Bounds on BeH₆⁸⁺ (pentagonal bipyramid, R = 1.5 bohr) carried over from other molecules

Two electrons move in the continuum around fixed nuclei: Be and H(1) are the poles of a pentagonal bipyramid with every edge R, and H(2), H(3), H(4), H(5) and H(6) go round its equator, where R = 1.5. In atomic units Ĥ = h₁ + h₂ + 1/r₁₂, with h = −∇²/2 − 4/r_Be − 1/r_H(1) − 1/r_H(2) − 1/r_H(3) − 1/r_H(4) − 1/r_H(5) − 1/r_H(6). Energies omit the nuclear repulsion, 10·1/1.5 + 5·4/1.5 + 4/1.5772 + 5·1/2.4271 ≈ 24.596. The point group is C5v, with Be at (0, 0, 0.55), H(1) at (0, 0, −1.03) and H(2) at (1.28, 0, −0.24) and the others placed by symmetry. How well do certified results for other charges and sizes bound the energy E of its lowest singlet and triplet, with no new integral?

Bounds are rounded outwards (lower ones down, upper ones up), with L/κ and its weighted sum rounded down and the cost of missing charge up. Percentages come from the printed numbers.

Let another molecule have the certified lower bound L, and fit on some of these centres when enlarged κ times. Scaling gives κT − ΣZ/r + 1/r₁₂ ≥ L/κ with its charges Z, where T is the kinetic energy. Averaging over equivalent placings shares those charges out. From a library of solved molecules of comparable charge and size, a linear program picks some, with weights w that use no more repulsion than Ĥ has (Σw ≤ 1), and leave a share t = 1 − Σwκ ≥ 0 of T. If charges totalling z are missing once w is rounded down, they and tT are bounded like a hydrogenic atom, which costs z²/t for singlets and 5z²/(8t) for triplets. Then E is at least Σ wL/κ less that cost. Each row names a molecule, its charges and the centres that it is put on, and κ is the first two centres' distance here over that in the molecule (rounded up if irrational). The linear program is run with molecules of up to two, six and then seven centres, and a run is left out if it closes under a tenth of the remaining gap to the direct upper bound below.

singlets of diatomics | L | κ | Z at Be | Z at H(1) | Z at H(2) | L/κ | w
Li₂⁴⁺ (3, 3) on Be, H(1) | −10.670 | 1.577193/3 ≈ 0.52574 | 3 | 3 | 0 | −20.296 | 0.333
Li₂⁴⁺ (3, 3) on Be, H(2) | −10.670 | 1.5/3 = 0.5 | 3 | 0 | 0.6 | −21.340 | 0.054
C₂¹⁰⁺ (6, 6) on Be, H(2) | −44.857 | 1.5/1.25 = 1.2 | 6 | 0 | 1.2 | −37.381 | 0.459
N₂¹²⁺ (7, 7) on H(2), H(4) | −57.682 | 2.427051/1.5 ≈ 1.61804 | 0 | 0 | 2.8 | −35.650 | 0.142
O₂¹⁴⁺ (8, 8) on Be, H(2) | −79.077 | 1.5/1 = 1.5 | 8 | 0 | 1.6 | −52.718 | 0.009
weighted sum |  | 0.9961331 | 3.987 | 0.999 | 0.9952 | −30.6056 | 0.997

With z = 0.013 + 0.001 + 5·0.0048 and t = 0.0038669, E ≥ −30.6056 − 0.3735 = −30.9791.

singlets of up to six centres | L | κ | Z at Be | Z at H(1) | Z at H(2) | L/κ | w
ON¹³⁺ (8, 7) on Be, H(1) | −73.250 | 1.577193/1 ≈ 1.5772 | 8 | 7 | 0 | −46.444 | 0.059
O₂¹⁴⁺ (8, 8) on Be, H(1) | −76.025 | 1.577193/1.25 ≈ 1.26176 | 8 | 8 | 0 | −60.254 | 0.073
H₆⁴⁺ (1, 1, 1, 1, 1, 1) on Be, H(2), H(3), H(4), H(5), H(6) | −4.151 | 1.5/3 = 0.5 | 1 | 0 | 1 | −8.302 | 0.073
LiHe₂⁵⁺ (3, 2, 2) on Be, H(2), H(3) | −11.419 | 1.5/2 = 0.75 | 3 | 0 | 0.8 | −15.226 | 0.551
B₃¹³⁺ (5, 5, 5) on Be, H(2), H(3) | −46.156 | 1.5/1 = 1.5 | 5 | 0 | 2 | −30.771 | 0.242
weighted sum |  | 0.99791328 | 3.992 | 0.997 | 0.9978 | −23.5809 | 0.998

With z = 0.008 + 0.003 + 5·0.0022 and t = 0.00208672, E ≥ −23.5809 − 0.2320 = −23.8129. From above, the library's best singlet trial function for this shape, that of LiH₆⁷⁺ (3, 1, 1, 1, 1, 1, 1) on Be, H(1), H(2), H(3), H(4), H(5), H(6), with κ = 1, has T ≤ 6.906, 1/r₁₂ ≤ 1.487 and Σ1/r ≥ 5.142 at Be, 1.405 at H(1) and 1.395 at H(2)/H(3)/H(4)/H(5)/H(6), so E ≤ 6.906 + (1.487 − 4·5.142 − 1.405 − 5·1.395) ≤ −20.555.

triplets of diatomics | L | κ | Z at Be | Z at H(1) | Z at H(2) | L/κ | w
Li₂⁴⁺ (3, 3) on Be, H(1) | −10.670 | 1.577193/3 ≈ 0.52574 | 3 | 3 | 0 | −20.296 | 0.333
Li₂⁴⁺ (3, 3) on Be, H(2) | −10.670 | 1.5/3 = 0.5 | 3 | 0 | 0.6 | −21.340 | 0.054
C₂¹⁰⁺ (6, 6) on Be, H(2) | −44.837 | 1.5/1.25 = 1.2 | 6 | 0 | 1.2 | −37.365 | 0.459
N₂¹²⁺ (7, 7) on H(2), H(4) | −57.681 | 2.427051/1.5 ≈ 1.61804 | 0 | 0 | 2.8 | −35.649 | 0.142
O₂¹⁴⁺ (8, 8) on Be, H(2) | −79.057 | 1.5/1 = 1.5 | 8 | 0 | 1.6 | −52.705 | 0.009
weighted sum |  | 0.9961331 | 3.987 | 0.999 | 0.9952 | −30.5980 | 0.997

With z = 0.013 + 0.001 + 5·0.0048 and t = 0.0038669, E ≥ −30.5980 − 0.2334 = −30.8314.

triplets of up to six centres | L | κ | Z at Be | Z at H(1) | Z at H(2) | L/κ | w
NeB¹³⁺ (10, 5) on Be, H(1) | −76.907 | 1.577193/1 ≈ 1.5772 | 10 | 5 | 0 | −48.762 | 0.02
FB¹²⁺ (9, 5) on Be, H(1) | −66.272 | 1.577193/1 ≈ 1.5772 | 9 | 5 | 0 | −42.019 | 0.179
H₆⁴⁺ (1, 1, 1, 1, 1, 1) on Be, H(2), H(3), H(4), H(5), H(6) | −3.958 | 1.5/3 = 0.5 | 1 | 0 | 1 | −7.916 | 0.455
BHe₂⁷⁺ (5, 2, 2) on Be, H(2), H(3) | −21.718 | 1.5/1.5 = 1 | 5 | 0 | 0.8 | −21.718 | 0.12
B₃¹³⁺ (5, 5, 5) on Be, H(2), H(3) | −44.750 | 1.5/1 = 1.5 | 5 | 0 | 2 | −29.834 | 0.224
weighted sum |  | 0.9973628 | 3.986 | 0.995 | 0.999 | −21.3874 | 0.998

With z = 0.014 + 0.005 + 5·0.001 and t = 0.0026372, E ≥ −21.3874 − 0.1366 = −21.5240.

triplets of up to seven centres | L | κ | Z at Be | Z at H(1) | Z at H(2) | L/κ | w
H₇⁵⁺ (1, 1, 1, 1, 1, 1, 1) on Be, H(1), H(2), H(3), H(4), H(5), H(6) | −4.759 | 1.577193/3.154387 ≈ 0.5 | 1 | 1 | 1 | −9.518 | 0.31
LiH₆⁷⁺ (3, 1, 1, 1, 1, 1, 1) on Be, H(1), H(2), H(3), H(4), H(5), H(6) | −13.587 | 1.577193/1.577193 = 1 | 3 | 1 | 1 | −13.587 | 0.191
NeBe¹²⁺ (10, 4) on Be, H(1) | −71.957 | 1.577193/1 ≈ 1.5772 | 10 | 4 | 0 | −45.624 | 0.124
BHe₂⁷⁺ (5, 2, 2) on Be, H(2), H(3) | −21.718 | 1.5/1.5 = 1 | 5 | 0 | 0.8 | −21.718 | 0.207
B₃¹³⁺ (5, 5, 5) on Be, H(2), H(3) | −44.750 | 1.5/1 = 1.5 | 5 | 0 | 2 | −29.834 | 0.166
weighted sum |  | 0.9975728 | 3.988 | 0.997 | 0.9986 | −20.6512 | 0.998

With z = 0.012 + 0.003 + 5·0.0014 and t = 0.0024272, E ≥ −20.6512 − 0.1247 = −20.7759. From above, the library's best triplet trial function for this shape, that of LiH₆⁷⁺ (3, 1, 1, 1, 1, 1, 1) on Be, H(1), H(2), H(3), H(4), H(5), H(6), with κ = 1, has T ≤ 6.439, 1/r₁₂ ≤ 0.725 and Σ1/r ≥ 3.902 at Be, 1.874 at H(1) and 1.433 at H(2)/H(3)/H(4)/H(5)/H(6), so E ≤ 6.439 + (0.725 − 4·3.902 − 1.874 − 5·1.433) ≤ −17.483.

Solving this system directly shows the losses. In brackets is each bound's distance from the direct upper bound, relative to the ionization energy (the ion's ground energy, from a separate trial function, less this level's upper bound: −11.989 + 21.655 = 9.666 for ¹A₁, −11.989 + 18.010 = 6.021 for ³A₁):

spin | direct enclosure | direct, without electron repulsion | carried lower bounds | carried upper bound
singlet | [−21.6553045, −21.6552740] | −23.982 (24%) | −30.9791 (96%), −23.8129 (22%) | −20.555 (11%)
triplet | [−18.011303, −18.010730] | −18.855 (14%) | −30.8314 (213%), −21.5240 (58%), −20.7759 (46%) | −17.483 (8.8%)